Particular solutions in a convex quadrilateral

The vertices are A(0, 0), B(6, 6), C(1, 6) and D(0, 4), anticlockwise. Enclose the lowest eigenvalues of the continuum −∇² with hard walls.

Bounds are rounded outwards (lower ones down, upper ones up), and the relative error ε is rounded up.

In polar coordinates about a corner, with θ = 0 on the next side and continuous across the polygon, write [ν] = J_ν(1.2r) sin νθ. If ν is a multiple of 180°/angle, this vanishes on both adjacent sides. The sum u of the terms below solves −∇²u = 1.2²u exactly, and is fitted to be small on the walls. Every fit starts from an accurate finite-element estimate of the level.

corner | angle | terms | r, θ at (2, 4) | value there
A | 45° | −7.88[4] − 2.48[8] | 4.472, 18.4° | −3.0602
B | 45° | 6.54[4] | 4.472, 26.6° | 2.5079
C | 116.57° | 1.51[1.544] + 3.46[3.088] + 0.26[4.633] + 2.42[6.177] − 1.53[7.721] | 2.236, 53.1° | 0.9768
D | 153.43° | 0.38[1.173] − 1.17[2.346] − 1.34[3.519] + 2.85[4.693] − 1.83[5.866] − 3.66[7.039] | 2.000, 90.0° | 0.5758

side | u at its midpoint, corner by corner | proved bound on its size along the side
AB | −0.075 + 0.095 = 0.020 | 0.022
BC | 0.645 − 0.642 = 0.003 | 0.022
CD | −0.979 + 0.989 = 0.010 | 0.030
DA | −1.072 + 1.055 = −0.017 | 0.037

On the disc of radius 1.4 about (2, 4), the angular mean of u is 1.000 J₀(1.2r), whose square integrates to 1.000²π×1.4²(J₀² + J₁²), with J₀ = 0.410 and J₁ = 0.577 at the rim. So ‖u‖ ≥ 1.75. Then ε = (wall maximum)√area/‖u‖ ≤ 0.037√17/1.75 ≤ 0.088, and Moler–Payne puts a level between 1.2²/(1 ± ε), in [1.32, 1.58]. It is λ₁, since finite elements prove λ₂ ≥ 2.73. Longer sums, with the wavenumber refitted, give:

terms | relative error ε | lower | upper | time
16 | 0.055 | 1.38 | 1.56 | 0.1 s
24 | 0.0055 | 1.460 | 1.477 | 0.2 s
32 | 0.0022 | 1.4653 | 1.4719 | 0.2 s
40 | 0.00020 | 1.46829 | 1.46889 | 0.2 s
48 | 5.7×10⁻⁵ | 1.46850 | 1.46868 | 0.3 s

With one corner left out and all 32 terms placed at the others, ε is 0.034 without D (ν = 1.173), 0.014 without C (ν = 1.544), 0.0086 without A (ν = 4) and 0.0015 without B (ν = 4).

Higher levels are enclosed in the same way, and numbered by finite-element bounds on their neighbours.

level | the one before ≤ | the next ≥ | ε, 48 terms | enclosure
2 | 1.47 | 3.93 | 3.6×10⁻⁵ | 2.75618 to 2.75639
3 | 2.76 | 4.81 | 8.3×10⁻⁵ | 3.97877 to 3.97944
4 | 3.98 | 5.50 | 6.8×10⁻⁵ | 4.88755 to 4.88822